Sturmian bounds for Li₂HeH₅¹²⁺ as a piece of the triangular lattice

Nuclei 1–8, of charges 1, 1, 1, 3, 2, 3, 1, 1, are fixed in the xy plane at (0,1), (0,3), (1,0), (1,2), (2,1), (3,2), (4,1) and (5,2), with x in units of 0.3 and y in units of 0.3√3. An electron in ℝ³, at distances r₁, …, r₈ from them, has H = −½Δ − 1/r₁ − 1/r₂ − 1/r₃ − 3/r₄ − 2/r₅ − 3/r₆ − 1/r₇ − 1/r₈ in atomic units. We enclose its ground energy E.

Bounds are rounded outwards (lower ones down, upper ones up), and the ratios Mv/v up for E's lower bound and down for its upper one. Gaps and percentages of −E come from the printed bounds.

The point group is Cs, and no two sites are equivalent. The table gives the distances Rᵢⱼ, the potential of the other charges Zⱼ, and ⟨H⟩ (rounded up) in each nucleus's own 1s orbital. Distances, overlaps and matrices are shown rounded, but used unrounded.
site | to 1 | to 2 | to 3 | to 4 | to 5 | to 6 | to 7 | to 8 | Σ Zⱼ/Rᵢⱼ | 1s energy
1 | 0 | 1.04 | 0.6 | 0.6 | 0.6 | 1.04 | 1.2 | 1.59 | 15.3 | −9.77
2 | 1.04 | 0 | 1.59 | 0.6 | 1.2 | 1.04 | 1.59 | 1.59 | 12.4 | −8.97
3 | 0.6 | 1.59 | 0 | 1.04 | 0.6 | 1.2 | 1.04 | 1.59 | 12.6 | −9.08
4 | 0.6 | 0.6 | 1.04 | 0 | 0.6 | 0.6 | 1.04 | 1.2 | 14.4 | −18.0
5 | 0.6 | 1.2 | 0.6 | 0.6 | 0 | 0.6 | 0.6 | 1.04 | 16.8 | −15.7
6 | 1.04 | 1.04 | 1.2 | 0.6 | 0.6 | 0 | 0.6 | 0.6 | 14.4 | −18.0
7 | 1.2 | 1.59 | 1.04 | 1.04 | 0.6 | 0.6 | 0 | 0.6 | 15.3 | −9.77
8 | 1.59 | 1.59 | 1.59 | 1.2 | 1.04 | 0.6 | 0.6 | 0 | 13.0 | −9.07
Site 4 gives E ≤ −18.0, and merging all 13 units of charge gives E ≥ −84.5.

In the inner product of −½Δ + k²/2, k/rᵢ = Σₙ Pᵢₙ/n, where Pᵢₙ projects on the n² Sturmians of shell n about site i (hydrogen orbitals, all with exponent k). So H ≥ −k²/2 exactly when K = Σ ZᵢPᵢₙ/n is at most k (Birman–Schwinger). Past shell N, replacing 1/n by 1/(N+1) raises K and gives a lower bound on E, while replacing it by 0 gives an upper bound. As Σₙ Pᵢₙ = 1, either leaves a finite matrix.

For N = 1, K ≤ 6.5 + ½Σ ZᵢPᵢ₁, and that sum's nonzero eigenvalues are those of Mᵢⱼ = S(Rᵢⱼ)Zⱼ, with the overlap S(R) = (1+kR)e^(−kR). For a positive v, the top one lies between the least and greatest (Mv)ᵢ/vᵢ (Collatz–Wielandt). At k = 8.2, S(0.6) = 0.043, S(1.04) = 0.0019, S(1.2) = 0.00058 and the rest are under 0.0005. Here are M and a v:
M | 1 | 2 | 3 | 4 | 5 | 6 | 7 | 8 | v | Mv/v
1 | 1 | 0.002 | 0.043 | 0.130 | 0.086 | 0.006 | 0.001 | <0.001 | 1 | 1.268
2 | 0.002 | 1 | <0.001 | 0.130 | 0.001 | 0.006 | <0.001 | <0.001 | 1 | 1.139
3 | 0.043 | <0.001 | 1 | 0.006 | 0.086 | 0.002 | 0.002 | <0.001 | 1 | 1.140
4 | 0.043 | 0.043 | 0.002 | 3 | 0.086 | 0.130 | 0.002 | 0.001 | 1 | 3.307
5 | 0.043 | 0.001 | 0.043 | 0.130 | 2 | 0.130 | 0.043 | 0.002 | 1 | 2.392
6 | 0.002 | 0.002 | 0.001 | 0.130 | 0.086 | 3 | 0.043 | 0.043 | 1 | 3.307
7 | 0.001 | <0.001 | 0.002 | 0.006 | 0.086 | 0.130 | 1 | 0.043 | 1 | 1.268
8 | <0.001 | <0.001 | <0.001 | 0.002 | 0.004 | 0.130 | 0.043 | 1 | 1 | 1.179
So K ≤ 6.5 + 3.307/2 ≤ 8.2, and E ≥ −33.62.
For the upper bound, K ≥ Σ ZᵢPᵢ₁. At k = 4.35, S(0.6) = 0.265, S(1.04) = 0.060, S(1.2) = 0.034 and S(1.59) = 0.0079. Here are M and a v:
M | 1 | 2 | 3 | 4 | 5 | 6 | 7 | 8 | v | Mv/v
1 | 1 | 0.060 | 0.265 | 0.796 | 0.531 | 0.180 | 0.034 | 0.008 | 4 | 4.720
2 | 0.060 | 1 | 0.008 | 0.796 | 0.067 | 0.180 | 0.008 | 0.008 | 3 | 4.538
3 | 0.265 | 0.008 | 1 | 0.180 | 0.531 | 0.101 | 0.060 | 0.008 | 2 | 5.204
4 | 0.265 | 0.265 | 0.060 | 3 | 0.531 | 0.796 | 0.060 | 0.034 | 10 | 4.453
5 | 0.265 | 0.034 | 0.265 | 0.796 | 2 | 0.796 | 0.265 | 0.060 | 8 | 4.357
6 | 0.060 | 0.060 | 0.034 | 0.796 | 0.531 | 3 | 0.265 | 0.265 | 10 | 4.455
7 | 0.034 | 0.008 | 0.060 | 0.180 | 0.531 | 0.796 | 1 | 0.265 | 4 | 4.772
8 | 0.008 | 0.008 | 0.008 | 0.101 | 0.120 | 0.796 | 0.265 | 1 | 3 | 4.689
So K reaches 4.357 ≥ 4.35, and E ≤ −9.46125.

More shells, with k tuned, give these bounds in interval arithmetic. Only functions invariant under Cs are needed, as the ground state is positive.
N | functions | tail 13/(N+1) | lower | upper | gap/(−E) | time
1 | 8 | 13/2 | −32.7 | −9.7 | 113% | 30 ms
2 | 32 | 13/3 | −23.0 | −14.5 | 42% | 20 ms
3 | 80 | 13/4 | −21.1 | −17.8 | 16% | 30 ms
4 | 160 | 13/5 | −20.6 | −19.3 | 6.4% | 50 ms
6 | 448 | 13/7 | −20.40 | −20.15 | 1.2% | 0.2 s
8 | 960 | 13/9 | −20.35 | −20.24 | 0.54% | 1.3 s
10 | 1760 | 13/11 | −20.332 | −20.275 | 0.28% | 4.3 s
From N = 6 to 10 the gap falls like N^−2.9. The upper bound passes site 4's −18.0 by N = 4. An uncertified Ritz calculation in 407 Gaussians gives −20.311.

A cut only misprices the weight beyond it. Here, uncertified, are the N = 10 trial state's weights ⟨Pᵢₙ⟩ in percent, the Gaussians' ⟨1/rᵢ⟩ = −∂E/∂Zᵢ, and the same derivative of the N = 2 lower bound.
site | n=1 | 2 | 3 | 4 | 5 | 6 | n>6 | ⟨1/rᵢ⟩ | at N=2
1 | 3.8 | 19.2 | 36.4 | 25.8 | 8.0 | 2.6 | 4.2 | 1.42 | 1.94
2 | 1.0 | 8.4 | 26.3 | 34.1 | 19.1 | 5.6 | 5.5 | 1.15 | 1.86
3 | 0.6 | 5.7 | 20.4 | 33.1 | 24.0 | 7.8 | 8.4 | 1.06 | 1.81
4 | 37.2 | 35.1 | 20.6 | 4.6 | 1.0 | 0.4 | 1.1 | 2.63 | 3.64
5 | 22.9 | 39.4 | 28.4 | 5.3 | 1.6 | 0.6 | 1.8 | 2.23 | 2.46
6 | 37.4 | 35.1 | 20.6 | 4.4 | 1.0 | 0.4 | 1.1 | 2.64 | 3.65
7 | 3.8 | 19.5 | 36.4 | 25.5 | 8.0 | 2.6 | 4.2 | 1.43 | 1.95
8 | 1.1 | 8.7 | 25.5 | 32.0 | 19.2 | 6.8 | 6.7 | 1.15 | 1.86
So ⟨−½Δ⟩ ≈ −20.31 + 1.42 + 1.15 + 1.06 + 3×2.63 + 2×2.23 + 3×2.64 + 1.43 + 1.15 ≈ 6.2. Cutting only some sites from 6 shells to 2 drops the lower bound from −20.40 to −20.80 for {3} (2.0% of −E), −20.75 for {8} (1.7%), −20.73 for {2} (1.6%), −20.61 for {1} (1.0%), −20.61 for {7} (1.0%), −20.54 for {4} (0.69%), −20.54 for {6} (0.69%) and −20.53 for {5} (0.64%).

Multiplying every length by t, at N = 6, with the nuclear repulsion U ≥ 94.37/t:
t | E | gap/(−E) | E + U at least
0.25 | [−46.874, −46.806] | 0.15% | 330
0.5 | [−32.07, −31.95] | 0.38% | 156
0.75 | [−24.78, −24.60] | 0.73% | 101
1 | [−20.40, −20.15] | 1.2% | 73.9
1.25 | [−17.48, −17.12] | 2.1% | 58.0
1.5 | [−15.41, −14.90] | 3.4% | 47.5
2 | [−12.76, −11.81] | 8.0% | 34.4
E rises with t (Lieb–Simon), so each row's lower bound holds out to the next, starting from −84.5 at t = 0. That keeps E + U above Li²⁺'s −4.5 for all t ≤ 2.